The three lowest ¹D° levels of Be²⁺, with the nucleus screened at κ = 0.03

Two electrons move in continuous space around a fixed nucleus of charge 4. In atomic units,
H = p₁²/2 + p₂²/2 − 4exp(−0.03r₁)/r₁ − 4exp(−0.03r₂)/r₂ + 1/r₁₂.
The ¹D° sector has L = 2, odd parity and symmetry in the positions of 1 and 2. It has no s orbitals, so its continuum starts at E∞, the screened 2p energy of Be³⁺. Enclose its lowest levels E₁ ≤ E₂ ≤ E₃, relative to the binding energies Bₖ = E∞ − Eₖ, taking the bound on E₄ from a homotopy.

Bounds and the final ranges are rounded outwards (lower ends down, upper ends up), but Ritz values along the path to the nearest. Gaps, shortfalls and margins come from the printed numbers, unless stated otherwise.

The start. Dropping 1/r₁₂ leaves H(0), two electrons in −4exp(−0.03r)/r. Counting nodes in interval arithmetic gives −1.882217401 ≤ E∞ ≤ −1.882217400. Every other orbital with l ≥ 1 lies above −0.78, and twice that exceeds E∞, so below E∞ one electron stays in 2p. Screening raises a level by between 0 and 0.12:
orbital | Coulomb | screened ≥ | Coulomb + 0.12
3d | −0.8888889 | −0.7734825 | −0.7688889
4d | −0.5000000 | −0.3889455 | −0.3800000
5d | −0.3200000 | −0.2142431 | −0.2000000
6d | −0.2222222 | −0.1225393 | −0.1022222
7d | −0.1632653 | −0.0702794 | −0.0432653
8d | −0.1250000 | −0.0391816 | −0.0050000
9d | −0.0987654 | −0.0204417 | 0.0212346
10d | −0.0800000 | −0.0093823 | 0.0400000
Adding E∞, the lowest ¹D° levels of H(0) are at least −2.65570 (2p3d), −2.27117 (2p4d), −2.09647 (2p5d), −2.00476 (2p6d), −1.95250 (2p7d), −1.92140 (2p8d), −1.90266 (2p9d) and −1.89160 (2p10d).

The homotopy. H(t) = H(0) + t/r₁₂ increases with t, so a lower bound on a level holds for all later t. Each step picks a t at which level j is still under the known bound ρ on level j + 1, and bounds level j by Temple's inequality, Eⱼ ≥ ⟨H⟩ − σ²/(ρ − ⟨H⟩), for a function of 156 terms with variance σ². It starts from H(0)'s level 8, and rounds each bound down:
t | known | ⟨H(t)⟩ | σ² | new
0.3 | E₈ ≥ −1.8916 | −1.891697 | 2.17e-8 | E₇ ≥ −1.89193
0.615 | E₇ ≥ −1.89193 | −1.892306 | 8.55e-8 | E₆ ≥ −1.89254
0.96 | E₆ ≥ −1.89254 | −1.893027 | 1.98e-7 | E₅ ≥ −1.89344
1 | E₅ ≥ −1.89344 | −1.917237 | 3.90e-7 | E₄ ≥ −1.91726
So the index falls from 8 to 4, and that level's Ritz value at t = 1 is −1.91724.

The lowest Ritz values along the path, in the homotopy's space of 156 terms:
t | E₁ | E₂ | E₃ | E₄ | E₅
0 | −2.65570 | −2.27116 | −2.09646 | −2.00476 | −1.95249
0.25 | −2.56415 | −2.21700 | −2.06134 | −1.98055 | −1.93517
0.5 | −2.47582 | −2.16545 | −2.02817 | −1.95786 | −1.91910
0.75 | −2.39082 | −2.11658 | −1.99699 | −1.93673 | −1.90434
1 | −2.30937 | −2.07045 | −1.96787 | −1.91724 | −1.89099

Temple and Lehmann. Take the bound on E₄ as ρ = −1.91726. No level lies between E₃ and ρ, so (H − E₃)(H + 1.91726) ≥ 0. Any ψ with ⟨H⟩ < −1.91726 and variance σ² then gives E₃ ≥ ⟨H⟩ − σ²/(−1.91726 − ⟨H⟩). Temple's bound uses the third Rayleigh–Ritz function, and Lehmann's the function that maximizes the right-hand side, among
ψ = [Aw₂P(Ω) + Aw₁P(Ω − 2)] exp(−2r₁ − 0.78r₂) + Aw₂P(Ω − 2) exp(−3r₁ − 3r₂) + (1 ↔ 2),
where wⱼ = xⱼ + iyⱼ, A = w₁z₂ − z₁w₂, and each P(n) is any polynomial of degree n in r₁, r₂, r₁₂ (absent for n < 0). The table gives the Ritz upper bound, that function's variance, the two lower bounds, and the gap from Lehmann to Ritz.
Ω | terms | Ritz | σ² | Temple | Lehmann | gap/B₃ | seconds
1 | 4 | −0.866 | 0.769 | – | – | – | 0.09
2 | 12 | −1.9342 | 0.0165 | −2.91 | −2.08 | 1.7 | 0.3
3 | 28 | −1.9628 | 0.00463 | −2.07 | −1.983 | 0.24 | 0.6
4 | 55 | −1.9673 | 7.87e-4 | −1.984 | −1.9686 | 0.015 | 1
5 | 96 | −1.96781 | 1.18e-4 | −1.9702 | −1.96794 | 0.0015 | 2
6 | 154 | −1.9678653 | 1.16e-5 | −1.96810 | −1.9678737 | 9.8e-5 | 5
Up to Ω = 1 the Ritz value exceeds −1.91726, so no lower bound is given. Interval arithmetic certifies −1.9678737 ≤ E₃ ≤ −1.9678653, and the upper bound gives the scale B₃ ≈ 0.08565.

A certificate of 10 terms:
ψ = (1 − 0.276r₂ + 0.0933r₁₂ − 0.0368r₂² − 0.0369r₂r₁₂ + 0.00773r₂³ + 0.00321r₂²r₁₂) Aw₂ exp(−2r₁ − 0.78r₂) + (−0.059 + 0.0105r₂) Aw₁ exp(−2r₁ − 0.78r₂) + (0.718r₁) Aw₂ exp(−3r₁ − 3r₂) + (1 ↔ 2)
has ⟨H⟩ ≈ −1.9600 and σ² ≈ 0.00113. Subtracting 0.00113/0.04274 gives E₃ ≥ −1.987, which is 0.22 B₃ short of the upper bound. Refitting without each term in turn, with unrounded coefficients, multiplies the shortfall by 2.9, 1.5, 2.0, 1.2, 2.0, 3.5, 1.8, 1.2, 1.1, 1.1.

Uncertified moments of three trial functions for E₃, where a cusp is the mean logarithmic slope of ψ/A at contact:
function | Ritz, Ω = 2 | Lehmann, Ω = 2 (mostly level 2) | Ritz, Ω = 6
⟨r₁⟩ = ⟨r₂⟩ | 4.367 | 4.159 | 6.364
⟨r₁₂⟩ | 7.666 | 7.224 | 11.58
⟨1/r₁₂⟩ | 0.1925 | 0.1658 | 0.1123
cusp in r₁ (Kato's value: −2) | −1.978 | −1.999 | −1.999

Level 2. The lower bound on E₃, rounded down, now serves as ρ = −1.968, with
ψ = [Aw₂P(Ω) + Aw₁P(Ω − 2)] exp(−2r₁ − 0.98r₂) + Aw₂P(Ω − 2) exp(−3r₁ − 3r₂) + (1 ↔ 2).
Ω | terms | Ritz | σ² | Temple | Lehmann | gap/B₂ | seconds
1 | 4 | −2.039 | 0.0133 | −2.23 | −2.22 | 0.96 | 0.1
2 | 12 | −2.0668 | 0.00371 | −2.105 | −2.080 | 0.070 | 0.4
3 | 28 | −2.07023 | 3.88e-4 | −2.0741 | −2.07082 | 0.0031 | 0.6
4 | 55 | −2.070442 | 3.81e-5 | −2.07082 | −2.070506 | 3.4e-4 | 1
5 | 96 | −2.0704543 | 2.05e-6 | −2.070475 | −2.0704594 | 2.7e-5 | 2
6 | 154 | −2.07045475 | 1.36e-7 | −2.0704561 | −2.07045521 | 2.4e-6 | 5
At Ω = 2, by the unrounded values, Lehmann gives up about 0.0021 in ⟨H⟩ to cut σ² from 0.00371 to 0.00142. So −2.07045521 ≤ E₂ ≤ −2.07045475, and the upper bound gives the scale B₂ ≈ 0.1882.

A certificate of 9 terms:
ψ = (1 − 0.35r₂ + 0.11r₁₂ + 0.061r₂² − 0.036r₂r₁₂ + 0.0019r₁r₁₂ − 0.01r₂³ − 0.00042r₁r₂r₁₂ + 0.001r₂r₁₂²) Aw₂ exp(−2r₁ − 0.98r₂) + (1 ↔ 2)
has ⟨H⟩ ≈ −2.06986 and σ² ≈ 3.55e-4. Subtracting 3.55e-4/0.10186 gives E₂ ≥ −2.0734, which is 0.016 B₂ short of the upper bound. Refitted without each term in turn, the shortfall grows by factors of 25, 8.6, 5.2, 2.7, 2.9, 1.0, 5.3, 1.1, 1.4.

What mattered for E₂. With the space at Ω = 5 restricted in one way at a time, the unrounded bounds lie this far from the unrounded Ritz value at Ω = 6, in units of B₂:
restriction | terms | Ritz above | Lehmann below
full space | 96 | 2.3e-6 | 2.4e-5
without exp(−3r₁ − 3r₂) | 76 | 7.9e-6 | 1.1e-4
no r₁₂ in P | 41 | 0.0023 | 0.033
even powers of r₁₂ in P | 60 | 1.4e-4 | 0.0092
P linear in r₁₂ | 68 | 1.1e-5 | 5.9e-4
P quadratic in r₁₂ | 84 | 2.4e-6 | 4.0e-5
only the factor Aw₂ | 76 | 2.9e-6 | 4.9e-5

Level 1. The lower bound on E₂, rounded down, now serves as ρ = −2.071, with
ψ = [Aw₂P(Ω) + Aw₁P(Ω − 2)] exp(−2r₁ − 1.3r₂) + Aw₂P(Ω − 2) exp(−3r₁ − 3r₂) + (1 ↔ 2).
Ω | terms | Ritz | σ² | Temple | Lehmann | gap/B₁ | seconds
0 | 1 | −2.2885 | 0.0182 | −2.373 | −2.373 | 0.20 | 0.07
1 | 4 | −2.3073 | 0.00278 | −2.320 | −2.3149 | 0.018 | 0.09
2 | 12 | −2.309312 | 1.69e-4 | −2.31003 | −2.30962 | 7.2e-4 | 0.3
3 | 28 | −2.3093629 | 1.72e-5 | −2.309436 | −2.309405 | 9.9e-5 | 0.6
4 | 55 | −2.3093654 | 2.05e-6 | −2.3093741 | −2.3093722 | 1.6e-5 | 1
5 | 96 | −2.30936562 | 2.92e-7 | −2.3093669 | −2.30936656 | 2.2e-6 | 3
So −2.30936656 ≤ E₁ ≤ −2.30936562, and the upper bound gives the scale B₁ ≈ 0.4271.

A certificate of 8 terms:
ψ = (1 + 0.12r₁₂ + 0.049r₂² − 0.032r₁r₂ + 0.03r₁r₁₂ − 0.0095r₁₂²) Aw₂ exp(−2r₁ − 1.3r₂) + (−0.026 − 0.019r₁) Aw₁ exp(−2r₁ − 1.3r₂) + (1 ↔ 2)
has ⟨H⟩ ≈ −2.309124 and σ² ≈ 1.24e-4. Subtracting 1.24e-4/0.238124 gives E₁ ≥ −2.30965, which is 6.7e-4 B₁ short of the upper bound. Refitted without each term in turn, the shortfall grows by factors of 170, 18, 28, 6.0, 5.3, 4.3, 1.8, 1.5.

Where the slack in E₁ is. By quadrature, each range of the larger distance holds these shares of the Ritz function's probability and variance:
max(r₁, r₂) | probability at Ω = 4 | σ² at Ω = 2 | σ² at Ω = 4
below 0.5 | < 0.1% | 5.2% | 0.7%
0.5 to 1 | 0.3% | 22.7% | 6.2%
1 to 4 | 76.5% | 55.6% | 83.3%
4 to 9 | 23.2% | 15.8% | 9.4%
above 9 | < 0.1% | 0.7% | 0.4%

What the starting level buys:
start at t = 0 | steps in t | E₄ ≥ | margin over E₃'s upper bound, in B₃
E₄ ≥ −2.00476 | none | −2.00476 | too low
E₅ ≥ −1.9525 | 0.555 | −1.9535 | 0.17
E₆ ≥ −1.9214 | 0.455, 0.925 | −1.92339 | 0.52
E₇ ≥ −1.90266 | 0.375, 0.765, 1 | −1.91727 | 0.59
E₈ ≥ −1.8916 | 0.3, 0.615, 0.96, 1 | −1.91726 | 0.59

What follows. One unit of energy is about 27.211 eV, and the approximate values come from the lower ends. The last 2 columns show how far each lower bound falls short of the best upper one, divided by that level's scale.
k | Bₖ | ≈ Bₖ in eV | H(0) | Lehmann
1 | 0.42714821 to 0.42714916 | 11.6 | 0.81 | 2.2e-6
2 | 0.18823734 to 0.18823781 | 5.12 | 1.1 | 2.4e-6
3 | 0.0856478 to 0.0856563 | 2.33 | 1.5 | 9.8e-5
The fourth ¹D° level is bound by at most 0.036.